The best order of 6 unequal parallel dipoles in a quartic well

6 classical particles move on the x axis: 5 of kind A (moment q = 1, trap energy 0.25x⁴) and 1 of kind B (moment q = 3, trap energy 0.75x⁴). A pair at distance r adds qq′/r³. Find the order in the ground state, and enclose its energy E₀.

Bounds, including the cost of other orders, are rounded outwards (lower ones down, upper ones up), and the closest rival's energy down and its slack up. Percentages come from the printed bounds.

In a fixed order each pair energy is convex in x′ − x, so it lies above its tangent at trial positions, a constant force 3qq′/r⁴. The particles then decouple. With G the net force on one from the others, minimizing qx⁴/4 − Gx gives E ≥ E_trial − Σ [qx⁴/4 − Gx + ¾(G⁴/q)^(1/3)] for that whole order. Take AAABAA at −2.108, −1.337, −0.593, 0.374, 1.337, 2.112. For each later particle, a row gives the distance, the pair energy and the force on that particle.
A₁ | 0.771, 2.1819, 8.49 | 1.515, 0.2876, 0.569 | 2.482, 0.1962, 0.237 | 3.445, 0.0245, 0.021 | 4.22, 0.0133, 0.009
A₂ | 0.744, 2.4282, 9.791 | 1.711, 0.5989, 1.05 | 2.674, 0.0523, 0.059 | 3.449, 0.0244, 0.021
A₃ | 0.967, 3.3177, 10.293 | 1.93, 0.1391, 0.216 | 2.705, 0.0505, 0.056
B₄ | 0.963, 3.3593, 10.465 | 1.738, 0.5714, 0.986
A₅ | 0.775, 2.1483, 8.316
particle | G | qx³ | slack
A₁ | −9.326 | −9.367 | 6.4×10⁻⁵
A₂ | −2.431 | −2.39 | 0.00016
A₃ | −0.205 | −0.209 | 5.9×10⁻⁶
B₄ | 0.129 | 0.157 | 0.00032
A₅ | 2.445 | 2.39 | 0.00028
A₆ | 9.388 | 9.421 | 4.0×10⁻⁵
The rows' pair energies sum to 2.7035 + 3.1038 + 3.5073 + 3.9307 + 2.1483, and the trap adds 11.5539. The minimum for AAABAA is therefore in [26.9466, 26.9476].

trial for AAABAA | lower | upper | gap/E₀
equal spacing 0.8 from −2, matched to the equilibrium | −3 | 30 | 122%
equilibrium rounded to 0.1 | 11 | 28 | 63%
equilibrium rounded to 0.01 | 26.70 | 26.96 | 0.96%
equilibrium rounded to 0.001 | 26.94666 | 26.94754 | 0.0033%

The closest rival, AAAABA, taken at −2.129, −1.366, −0.634, 0.103, 1.06, 2.071, has the unbalanced forces −0.02, 0.026, −0.013, 0.003, −0.018, 0.019, so it can't go below its energy less its slack, 27.061 − 0.001 = 27.06. Certifying all 3 orders (up to reflection) at their equilibria, in interval arithmetic, took under 0.01 s.
rank | order | spacings | E, at least
1 | AAABAA | 0.77, 0.74, 0.97, 0.96, 0.77 | 26.94750
2 | AAAABA | 0.76, 0.73, 0.74, 0.96, 1.01 | 27.061
3 | AAAAAB | 0.75, 0.71, 0.71, 0.72, 0.94 | 28.91
The first equilibrium's energy is at most 26.94751. So 26.94750 ≤ E₀ ≤ 26.94751, and the ground state is AAABAA. Any inequivalent order costs at least 0.11 more, about 0.41% of E₀.